An electron in a layer with an electric field and a magnetic field: hypervirial bounds

In effective atomic units, H = −½ d²/dz² + 0.1z + 0.03125(z − 2)² acts in the 1D continuum region 0 < z < 4, with ψ = 0 on both walls. The electric force is 0.1, towards the left wall. A magnetic field B = 0.25 lies in the plane of the walls, and the momentum along them centres its parabola at z = 2. Use moments of the density to locate E, the second level, and its force on the wall at z = R = 4, meaning −∂E/∂R at fixed potential.

Bounds, including intermediate ones, are rounded outwards (lower ones down, upper ones up). Gaps come from the printed numbers.

With z = 4x and e = 32E, u = ψ obeys −u″ + Qu = eu, where Q = 4 − (16/5)x + 16x². Let ∫u² dx = 1 and w = u′(1)². For g(0) = 0, the commutator with g∂ + ∂g gives ⟨Dg⟩ = g(1)w, where Dg = ½g‴ + 2(e − Q)g′ − Q′g. So
  g = x: w = 2e − 8 + (48/5)⟨x⟩ − 64⟨x²⟩
  g = x²: w = 4e⟨x⟩ − 16⟨x⟩ + 16⟨x²⟩ − 96⟨x³⟩
  g = x³: w = 6e⟨x²⟩ + 3 − 24⟨x²⟩ + (112/5)⟨x³⟩ − 128⟨x⁴⟩
  g = x⁴: w = 8e⟨x³⟩ + 12⟨x⟩ − 32⟨x³⟩ + (144/5)⟨x⁴⟩ − 160⟨x⁵⟩
  g = x⁵: w = 10e⟨x⁴⟩ + 30⟨x²⟩ − 40⟨x⁴⟩ + (176/5)⟨x⁵⟩ − 192⟨x⁶⟩
  g = x⁶: w = 12e⟨x⁵⟩ + 60⟨x³⟩ − 48⟨x⁵⟩ + (208/5)⟨x⁶⟩ − 224⟨x⁷⟩
  g = x⁷: w = 14e⟨x⁶⟩ + 105⟨x⁴⟩ − 56⟨x⁶⟩ + 48⟨x⁷⟩ − 256⟨x⁸⟩
  g = x⁸: w = 16e⟨x⁷⟩ + 168⟨x⁵⟩ − 64⟨x⁷⟩ + (272/5)⟨x⁸⟩ − 288⟨x⁹⟩
If Dg > 0 inside and g(1) ≤ 0, the two sides have opposite signs, so no level has that e. Dg is linear in e, so checking two energies excludes all between. The windows below are placed knowing the levels, from local-energy bounds.

g = 5x − 124x² + 347x³ + 51x⁴ − 1018x⁵ + 1083x⁶ − 344x⁷ has g(1) = 0 and
  Dg = e(10 − 496x + 2082x² + 408x³ − 10180x⁴ + 12996x⁵ − 4816x⁶) + 1001 + 2644x − 41172x² + (415124/5)x³ − (191736/5)x⁴ − (479888/5)x⁵ + (1298864/5)x⁶ − 259104x⁷ + 88064x⁸.
At e = 24 that is 1241 − 9260x + 8796x² + (464084/5)x³ − (1413336/5)x⁴ + (1079632/5)x⁵ + (720944/5)x⁶ − 259104x⁷ + 88064x⁸, which stays above 1.7 on 0 < x < 1, coming closest near x = 1.
At e = 30 that is 1301 − 12236x + 21288x² + (476324/5)x³ − (1718736/5)x⁴ + (1469512/5)x⁵ + (576464/5)x⁶ − 259104x⁷ + 88064x⁸, which stays above 5.6 on 0 < x < 1, coming closest near x = 0.71.
This excludes 24 ≤ e ≤ 30.

g = x − 18x² − 13x³ + 443x⁴ − 1299x⁵ + 1612x⁶ − 935x⁷ + 209x⁸ has g(1) = 0 and
  Dg = e(2 − 72x − 78x² + 3544x³ − 12990x⁴ + 19344x⁵ − 13090x⁶ + 3344x⁷) − 47 + (28068/5)x − 39010x² + (419904/5)x³ − (158963/5)x⁴ − (794344/5)x⁵ + (1844136/5)x⁶ − 419344x⁷ + (1253648/5)x⁸ − 60192x⁹.
At e = 33 that is 19 + (16188/5)x − 41584x² + (1004664/5)x³ − (2302313/5)x⁴ + (2397416/5)x⁵ − (315714/5)x⁶ − 308992x⁷ + (1253648/5)x⁸ − 60192x⁹, which stays above 6.8 on 0 < x < 1, coming closest near x = 0.66.
At e = 35 that is 23 + (15468/5)x − 41740x² + (1040104/5)x³ − (2432213/5)x⁴ + (2590856/5)x⁵ − (446614/5)x⁶ − 302304x⁷ + (1253648/5)x⁸ − 60192x⁹, which stays above 1.2 on 0 < x < 1, coming closest near x = 0.68.
This excludes 33 ≤ e ≤ 35.

Local-energy bounds show that the second level is the only one between e = 35 and 72, with the next Δ ≈ 49.5 higher. For each degree of g, linear programs extend chains of excluded windows inwards from those two values until the steps become small, each aimed part of the way to the known level and checked exactly. On what is left, any g with g(1) = 1 puts w between the extremes of Dg.
degree | new windows | e ≥ | e ≤ | gap/Δ | w ≥ | w ≤ | seconds
4 | 0 | 35 | 72 | 0.75 | – | – | 0.05
6 | 0 | 35 | 72 | 0.75 | – | – | 0.07
8 | 3 | 37 | 72 | 0.71 | – | – | 0.1
10 | 2 | 45 | 72 | 0.55 | – | – | 0.2
12 | 19 | 46.67 | 47.47 | 0.016 | 69.3 | 70.9 | 0.8
14 | 13 | 47.025 | 47.093 | 0.0014 | 69.99 | 70.13 | 0.8
16 | 11 | 47.0492 | 47.0535 | 8.7e-5 | 70.0437 | 70.0521 | 0.8
The best of these give 1.47028 ≤ E ≤ 1.47043, and the force w/(2R³) = w/128 lies between 0.547216 and 0.547283.

The eigenfunction has e ≈ 47.051, ⟨x⟩ ≈ 0.50721 and ⟨x²⟩ ≈ 0.32694 (uncertified), so the first relation reads w ≈ 94.102 − 8.000 + 4.869 − 20.924 ≈ 70.0.